Order of two Bloch levels at M in a tetragonal lattice with space group P4/ncc

A particle in the infinite continuum has H = −∇² + V, with

V = 1.5 C₁ − 2 C₂ − 1.5 C₃
C₁ = sin x sin 2z + sin y sin 2z
C₂ = sin x sin y cos 2z
C₃ = sin 2x cos y sin z − cos x sin 2y sin z

The coordinates are the phases bᵢ·r of the cell's reciprocal basis, so ∇² = ∂x² + ∂y² + 0.75∂z², with energies in units of ħ²b₁²/2m. Reciprocal vectors G = (h, j, l) have integer entries, and |G|² = h² + j² + 0.75l².

At Bloch vector k = (1/2, 1/2, 0), sector A is odd under (x, y, z) → (x, −y + π, z + π) and (−y, x + π, −z). Sector B is even under (−y + π, −x + π, z + π), and odd under (−x + π, y, z + π). Bound their lowest levels, E_A and E_B, and Δ = E_B − E_A.

Bounds are rounded outwards (lower ones down, upper ones up), and each term in a sum's upper bound is rounded up. Percentages, and bounds on Δ for this V, come from the printed numbers.

Term by term V ≥ −(1.5×2 + 2×1 + 1.5×2) = −8, and subdividing the cell proves V ≥ v = −3.61.

Sector A has symmetrized waves of kinetic energy 0.5, 1.25, 2.5, …, of which nine are needed.

function | kinetic energy t | mean square
f₁ = cos(x/2 + y/2) + sin(x/2 − y/2) | 0.5 | 1
f₂ = [sin(3x/2 + y/2) + cos(3x/2 − y/2) − sin(x/2 + 3y/2) + cos(x/2 − 3y/2)] sin z | 3.25 | 1
f₃ = cos(x/2 + y/2) cos 2z + sin(x/2 − y/2) cos 2z | 3.5 | 1/2
f₄ = cos(3x/2 + 3y/2) sin z + sin(3x/2 − 3y/2) sin z | 5.25 | 1/2
f₅ = [sin(3x/2 + y/2) − cos(3x/2 − y/2) + sin(x/2 + 3y/2) + cos(x/2 − 3y/2)] sin 2z | 5.5 | 1
f₆ = [sin(3x/2 + y/2) − cos(3x/2 − y/2) − sin(x/2 + 3y/2) − cos(x/2 − 3y/2)] cos 2z | 5.5 | 1
f₇ = [cos(5x/2 + y/2) − sin(5x/2 − y/2) + cos(x/2 + 5y/2) − sin(x/2 − 5y/2)] sin z | 7.25 | 1
f₈ = cos(3x/2 + 3y/2) cos 2z − sin(3x/2 − 3y/2) cos 2z | 7.5 | 1/2
f₉ = [sin(5x/2 + 3y/2) − cos(5x/2 − 3y/2) − sin(3x/2 + 5y/2) − cos(3x/2 − 5y/2)] sin z | 9.25 | 1

C₁f₁ = (1/2) f₅
C₂f₁ = −(1/4) f₃ − (1/4) f₆ − (1/4) f₈
C₃f₁ = (1/4) f₂ + (1/2) f₄ − (1/4) f₇ + (1/4) f₉
Vf₁ = −0.375 f₂ + 0.5 f₃ − 0.75 f₄ + 0.75 f₅ + 0.5 f₆ + 0.375 f₇ + 0.5 f₈ − 0.375 f₉

So f₁ has energy θ = 0.5, and squared couplings (after normalization) w₂ = 0.375² = 0.140625, w₃ = 0.5²/2 = 0.125, w₄ = 0.75²/2 = 0.28125, w₅ = 0.75² = 0.5625, w₆ = 0.5² = 0.25, w₇ = 0.375² = 0.140625, w₈ = 0.5²/2 = 0.125 and w₉ = 0.375² = 0.140625. W = V − v is nonnegative with mean 3.61 in f₁, so Cauchy–Schwarz gives W ≥ |Wf₁⟩⟨Wf₁|/⟨f₁, Wf₁⟩ (Aronszajn). This rank-one term lifts the lowest level of −∇² + v from −3.11 to at least E, for any E between that and the next level, −2.36, at which Σ w/(t + v − E) ≤ 3.61²/(E + 3.11) − 3.61. At E = −2.37 the left side is 0.140625/2.01 + 0.125/2.26 + 0.28125/4.01 + 0.8125/4.26 + 0.140625/6.01 + 0.125/6.26 + 0.140625/8.01 ≤ 0.070 + 0.056 + 0.071 + 0.191 + 0.024 + 0.020 + 0.018 = 0.450 and the right is at least 14, so E_A ≥ −2.37. V averages 0 in f₅, so f₁ + u f₅ has energy (0.5 + 1.5 u + 5.5 u²)/(1 + u²), and u = −0.15 gives E_A ≤ 0.39.

Sector B starts at t = 0.5, 2.5, 3.25, …, of which nine are needed.

function | t | mean square
g₁ = sin(x/2 + y/2) − cos(x/2 − y/2) | 0.5 | 1
g₂ = [cos(3x/2 + y/2) − sin(3x/2 − y/2) − cos(x/2 + 3y/2) − sin(x/2 − 3y/2)] sin z | 3.25 | 1
g₃ = sin(x/2 + y/2) sin 2z − cos(x/2 − y/2) sin 2z | 3.5 | 1/2
g₄ = sin(x/2 + y/2) cos 2z − cos(x/2 − y/2) cos 2z | 3.5 | 1/2
g₅ = [cos(3x/2 + y/2) + sin(3x/2 − y/2) + cos(x/2 + 3y/2) − sin(x/2 − 3y/2)] cos 2z | 5.5 | 1
g₆ = [cos(3x/2 + y/2) + sin(3x/2 − y/2) + cos(x/2 + 3y/2) − sin(x/2 − 3y/2)] sin 2z | 5.5 | 1
g₇ = [sin(5x/2 + y/2) + cos(5x/2 − y/2) − sin(x/2 + 5y/2) − cos(x/2 − 5y/2)] sin z | 7.25 | 1
g₈ = sin(3x/2 + 3y/2) cos 2z + cos(3x/2 − 3y/2) cos 2z | 7.5 | 1/2
g₉ = [cos(5x/2 + 3y/2) + sin(5x/2 − 3y/2) − cos(3x/2 + 5y/2) + sin(3x/2 − 5y/2)] sin z | 9.25 | 1

C₁g₁ = −g₃ − (1/2) g₆
C₂g₁ = (1/4) g₄ + (1/4) g₅ − (1/4) g₈
C₃g₁ = (1/4) g₂ − (1/4) g₇ − (1/4) g₉
Vg₁ = −0.375 g₂ − 1.5 g₃ − 0.5 g₄ − 0.5 g₅ − 0.75 g₆ + 0.375 g₇ + 0.5 g₈ + 0.375 g₉

Here θ = 0.5, and w₂ = 0.375² = 0.140625, w₃ = 1.5²/2 = 1.125, w₄ = 0.5²/2 = 0.125, w₅ = 0.5² = 0.25, w₆ = 0.75² = 0.5625, w₇ = 0.375² = 0.140625, w₈ = 0.5²/2 = 0.125 and w₉ = 0.375² = 0.140625. Now W has mean 3.61, and E = −1.12 lies between −3.11 and −1.11. The sum is 0.140625/0.76 + 1.25/1.01 + 0.8125/3.01 + 0.140625/4.76 + 0.125/5.01 + 0.140625/6.76 ≤ 0.186 + 1.238 + 0.270 + 0.030 + 0.025 + 0.021 = 1.770, against 3.61²/1.99 − 3.61 ≥ 2.938, so E_B ≥ −1.12. V averages 0 in g₃, so g₁ + u g₃ has energy (0.5 − 1.5 u + 1.75 u²)/(1 + 0.5 u²), and u = 0.45 gives E_B ≤ 0.17.

So far −1.51 ≤ Δ ≤ 2.54, which leaves the order open. Now let P project on a sector's n functions of least kinetic energy, listed above or not. Ritz's upper bound ignores the rest. Schur's lower bound keeps the couplings to them, but lowers V to −3.61 among them. Aronszajn's lowers W = V + 3.61 ≥ 0 to WP(PWP)⁻¹PW, and also bounds the second level, which Temple's inequality needs.

sector | n | Ritz (upper) | Schur | Aronszajn | Temple | (upper − best lower)/splitting | time
A | 1 | 0.50 | −2.37 | −2.37 | no bound | 1071% | 5 ms
A | 3 | 0.50 | −0.76 | −0.61 | no bound | 414% | 5 ms
A | 7 | 0.39 | −0.26 | −0.16 | −74.54 | 205% | 6 ms
A | 16 | 0.146 | 0.098 | 0.101 | −0.729 | 17% | 7 ms
A | 36 | 0.1184 | 0.1136 | 0.1137 | −0.0389 | 1.8% | 10 ms
A | 81 | 0.114641 | 0.114590 | 0.114591 | 0.111561 | 0.019% | 21 ms
A | 179 | 0.11459688 | 0.11459657 | 0.11459657 | 0.11456553 | 0.00012% | 70 ms
B | 1 | 0.50 | −1.18 | −1.12 | no bound | 604% | 5 ms
B | 4 | 0.45 | −1.28 | −0.85 | no bound | 485% | 5 ms
B | 9 | −0.089 | −0.193 | −0.185 | −0.481 | 36% | 6 ms
B | 21 | −0.133 | −0.161 | −0.159 | −0.295 | 9.7% | 7 ms
B | 49 | −0.15280 | −0.15350 | −0.15349 | −0.16059 | 0.26% | 12 ms
B | 108 | −0.153381 | −0.153396 | −0.153396 | −0.153637 | 0.0056% | 31 ms
B | 239 | −0.15339425 | −0.15339429 | −0.15339429 | −0.15339517 | 1.5×10⁻⁵% | 0.1 s

Hence −0.26799117 ≤ Δ ≤ −0.26799082, and B is lower. Among all the levels at this k (uncertified), E_A is shared by bands 5 and 6 and E_B is shared by bands 1 and 2.

First-order perturbation theory gives Δ = 0, missing the splitting. Second order gives 0.5 − 0.140625/2.75 − 0.125/3 − 0.28125/4.75 − 0.8125/5 − 0.140625/6.75 − 0.125/7 − 0.140625/8.75 ≈ 0.1307 for A, which is provably too high, by about 6.0% of |Δ|. For B it gives 0.5 − 0.140625/2.75 − 1.25/3 − 0.8125/5 − 0.140625/6.75 − 0.125/7 − 0.140625/8.75 ≈ −0.1851, which is provably too low, by about 12% of |Δ|.

By Hellmann–Feynman, ⟨C⟩ is a level's slope in that term's amplitude. Every term has mean 0 in f₁ and g₁. The means in the converged states are uncertified, and the last column is proved.

term | mean in state A | in state B | Δ without the term
C₁ | −0.13 | −0.60 | [0.0865, 0.0866]
C₂ | 0.11 | 0.11 | [−0.280, −0.279]
C₃ | 0.22 | 0.07 | [−0.386, −0.385]

Removing C₁ reverses the order.